Delsarte–Yudin bounds for 62 particles on the sphere S² with the attractive–repulsive power law r⁴ − 8r

N = 62 classical particles lie on the unit sphere in ℝ³, and r is the chord between two. The energy E sums r⁴ − 8r over all 1891 pairs, and E₀ is its minimum. Particles may coincide.

Bounds are rounded outwards (lower ones down, upper ones up). Gaps and the slack on the trial come from the printed bounds, and shares of the slack are rounded so that they add up.

Write r⁴ − 8r as f(t), with t = x·y = 1 − r²/2. The zonal polynomials of S² are P₁ = t, P₂ = (3t² − 1)/2, P₃ = (5t³ − 3t)/2, P₄ = (35t⁴ − 30t² + 3)/8, P₅ = (63t⁵ − 70t³ + 15t)/8, … By the addition theorem, each structure factor S_k = 1 + (1/31) Σ_pairs P_k(t) is a sum of squares. For h = Σ c_k P_k,
E = 1922 c₀ − 31 h(1) + Σ_pairs (f − h) + 31 Σ_(k≥1) c_k S_k,
so E₀ ≥ 1922 c₀ − 31 h(1) if h ≤ f and c₁, c₂, … ≥ 0. Numerically f = −5.33 − 1.60 P₁ + 4.19 P₂ + 0.711 P₃ + 0.416 P₄ + 0.274 P₅ + 0.194 P₆ + … The negative P₁ term rules out h = f.

Linear programs find h, and interval arithmetic proves h ≤ f. The dual optimum (uncertified) gives a particle w partners at each contact point t, and its first negative S_k shows the least degree worth trying next.
degree | t (w) with w ≥ 0.01 | f(t) | lower bound | next S_k ≤ −0.002 (k ≤ 30) | seconds
1 | 0.206 (61) | −7.56 | −14296 | S₂ = −26 | 0.02
2 | 0.568 (61) | −6.69 | −12652 | S₃ = −23 | 0.03
3 | 0.019 (28.1), 0.773 (32.9) | −7.356, −5.184 | −11698 | S₅ = −12 | 0.04
5 | 0.136 (33.8), 0.837 (27.2) | −7.53, −4.461 | −11656 | S₆ = −17 | 0.06
7 | −0.119 (17.3), 0.451 (25.6), 0.886 (18.1) | −6.959, −7.177, −3.768 | −11541 | S₈ = −8.6 | 0.05
9 | −0.194 (12.4), 0.253 (18.6), 0.665 (18.8), 0.93 (11.2) | −6.66, −7.546, −6.099, −2.974 | −11500 | S₁₁ = −6.1 | 0.05
12 | −0.244 (9.5), 0.126 (14.3), 0.485 (15.9), 0.776 (13.8), 0.95 (7.6) | −6.429, −7.521, −7.058, −5.154, −2.52 | −11485 | S₁₄ = −3.8 | 0.04
16 | −0.274 (7.8), 0.039 (11.1), 0.342 (12.9), 0.62 (13.2), 0.839 (10.6), 0.962 (5.4) | −6.278, −7.397, −7.446, −6.397, −4.436, −2.2 | −11479 | S₁₇ = −2.7 | 0.06
30 | −0.3 (5.6), …, 0.713 (5.9), 0.831 (6.3), 0.913 (5.2), 0.977 (2.9) | −6.14, …, −5.732, −4.537, −3.307, −1.714 | −11475 | – | 0.1

The best of 300 descents has, numerically, the point group Cs and 35 kinds of site, with t from −0.613 to 0.977. Its S_k start 25, 1.5, 1.3, 1.5, 0.0054, 0.58. Its verified energy gives −11475 ≤ E₀ ≤ −11224. Random positions average −10085, so the correlation energy (the amount that the upper bound saves) is 1139. Relative to the correlation energy, the gap is 270% at degree 1, 125% at 2, 42% at 3, 38% at 5, 28% at 7, 24% at 9, 23% at 12, 22% at 16 and 22% at 30.

A short certificate is exactly
h = −6.004 + 2.42 P₂ + 1.85 P₃ + 0.09 P₅ + 0.39 P₆ + 0.02 P₈ + 0.11 P₉,
with h ≤ f proved on 19 subintervals. It has h(1) = −1.124 against f(1) = 0, so E₀ ≥ −11505. Its slack on the trial is 281. From unrounded values, the S_k supply 69.6% of that, including S₂ (40.2%), S₃ (26.5%) and S₆ (2.5%). The table shares out the rest, assigning the trial's pairs to the nearest local minimum of f − h.
t | P₂, P₃, P₅, P₆, P₈, P₉ | f | h | pairs | share of slack
−0.197 | −0.442, 0.276, −0.305, −0.087, −0.032, −0.248 | −6.647 | −6.651 | 416 | 24.1%
0.243 | −0.411, −0.329, 0.337, 0.009, −0.138, 0.19 | −7.551 | −7.556 | 555 | 1.8%
0.686 | 0.206, −0.222, −0.342, −0.08, 0.316, 0.239 | −5.945 | −5.945 | 510 | 1.0%
0.927 | 0.789, 0.601, 0.159, −0.05, −0.342, −0.401 | −3.035 | −3.039 | 410 | 3.5%

The same h gives E₀ ≥ −3.002N² + 0.562N for every N.
N | lower | upper
60 | −10774 | −10511
61 | −11137 | −10865
62 | −11505 | −11224
63 | −11880 | −11590
64 | −12261 | −11961